A four-state model of the kinetic energy of boron trifluoride, bounded by hand

Boron trifluoride, BF₃, is trigonal planar, in the yz plane with one bond along z. It has B–F = 1.31 Å. Take the Coulomb Hamiltonian Ĥ of 24 electrons (8 more are frozen) in 14 orbitals: 3a₁′² 2e′⁴ 4a₁′² 3e′⁴ 1a₂″² 4e′⁴ 1e″⁴ 1a₂′² of Hartree–Fock (RHF) in cc-pVDZ, and the lowest 2 of the 4 virtual combinations closest to the STO-3G space. A is the kinetic energy, ½Σp² over the 24 active electrons (in Eh).

Keep only the RHF determinant Φ and the normalized parts 3e′ 1e″ → 2a₂″ 5a₁′ of ĤΦ, 1a₂″ → 2a₂″ of AΦ and 4e′ 1e″ → 2a₂″ 5a₁′ of ĤΦ. In that order, rounding defines a finite model. With rows separated by semicolons, the energy above Φ's, in 0.01 Eh, is
H = [0, 8, 0, 7; 8, 173, −9, 18; 0, −9, 73, −10; 7, 18, −10, 151],
and A = 77.901 + 0.1B, with
B = [0, 0, 21, 0; 0, 5, 0, −1; 21, 0, −3, 0; 0, −1, 0, 1].
Enclose ⟨B⟩ in the lowest eigenvector ψ of H, whose eigenvalue is E₀. Bounds are rounded outwards.

The bounds on s² and 2sΔ, and the second proof's energy U, are rounded up before they are used. Widths and the percentage come from the printed numbers.

Without its first row and column, H has Gershgorin discs that start at 173 − 9 − 18 = 146, 73 − 9 − 10 = 54 and 151 − 18 − 10 = 123. By interlacing, its second eigenvalue is at least β = 54. The discs of B give −24 ≤ B ≤ 21. A trial vector with mean energy U and variance σ² is within an angle of ψ whose sine s obeys s² ≤ σ²/(σ² + (β − U)²). If B has mean b and variance Δ² in it, splitting ψ along and across it gives b − 2sΔ − s²(b + 24) ≤ ⟨B⟩ ≤ b + 2sΔ + s²(21 − b).

Φ itself has U = b = 0, σ² = 8² + 7² = 113 and Δ² = 21² = 441. So s² ≤ 113/(113 + 54²) ≈ 0.0374, 2sΔ ≤ 8.13, and ⟨B⟩ lies in [−10, 9].

First-order perturbation theory gives (1, −8/173, 0/73, −7/151), and 20 times that rounds to v = (20, −1, 0, −1). Then v·v = 402, Hv = (−15, −31, 19, −29) and Bv = (0, −4, 420, 0), so U = −240/402 ≈ −0.59701, σ² = 2388/402 − U² ≈ 5.5839, b = 4/402 ≈ 0.010 and Δ² = 176416/402 − b² ≈ 438.8. So s² ≤ 5.5839/(5.5839 + 54.597²) ≈ 0.00187, 2sΔ ≤ 1.82, and ⟨B⟩ lies in [−1.9, 1.9].

Correcting each entry but the first by its residual over H_ii − U gives (20, −1 + 31.6/173.6, −19/73.6, −1 + 29.6/151.6), and 5 times that rounds to v = (100, −4, −1, −4). Then v·v = 10033, Hv = (−60, 45, 3, 34) and Bv = (−21, −16, 2103, 0), so U = −6319/10033 ≈ −0.629822, σ² = 6790/10033 − U² ≈ 0.28009, b = −4139/10033 ≈ −0.413 and Δ² = 4423306/10033 − b² ≈ 440.7. So s² ≤ 0.28009/(0.28009 + 54.63²) ≈ 9.39×10⁻⁵, 2sΔ ≤ 0.407, and ⟨B⟩ lies in [−0.83, 0.00].

A second proof needs no gap. If H + λB − L is positive, its mean in ψ gives λ⟨B⟩ ≥ L − E₀ ≥ L − U, with U = −0.6298 from the last v. Each L is just under the lowest eigenvalue of H + λB, found numerically, at the best of 12 round λ of each sign. For λ = 0.02 and L = −0.6429 that matrix is [0.6429, 8, 0.42, 7; 8, 173.7429, −9, 17.98; 0.42, −9, 73.5829, −10; 7, 17.98, −10, 151.6629]. Eliminating from the last row up, exactly but shown rounded, leaves [0.31982, 7.17013, 0.88155; 7.17013, 171.61133, −7.81448; 0.88155, −7.81448, 72.92354], then [0.30916, 7.2646; 7.2646, 170.77393], and finally 0.30916 − 7.2646²/170.77393 ≈ 0.0001. All pivots are positive, so ⟨B⟩ ≥ (−0.6429 + 0.6298)/0.02 = −0.655.

For λ = −0.02 and L = −0.625 that matrix is [0.625, 8, −0.42, 7; 8, 173.525, −9, 18.02; −0.42, −9, 73.685, −10; 7, 18.02, −10, 151.605]. Eliminating from the last row up, exactly but shown rounded, leaves [0.30179, 7.16797, 0.04173; 7.16797, 171.38312, −7.81138; 0.04173, −7.81138, 73.02539], then [0.30177, 7.17243; 7.17243, 170.54755], and finally 0.30177 − 7.17243²/170.54755 ≈ 0.0001. All pivots are positive, so ⟨B⟩ ≤ (−0.625 + 0.6298)/(−0.02) = −0.24.

The second proof's interval is 2.0 times narrower than the first proof's best. Together they put ⟨B⟩ in [−0.655, −0.24], and this model's ⟨A⟩ in [77.8355, 77.877] Eh. Diagonalization (uncertified) gives E₀ = −0.6314, a second eigenvalue of 71.3 against β = 54, and ⟨B⟩ = −0.447, of whose size the width is 93%. With all ¹A₁ states of these orbitals, ⟨A⟩ would be 77.75; the bounds cover neither the truncation nor the rounding.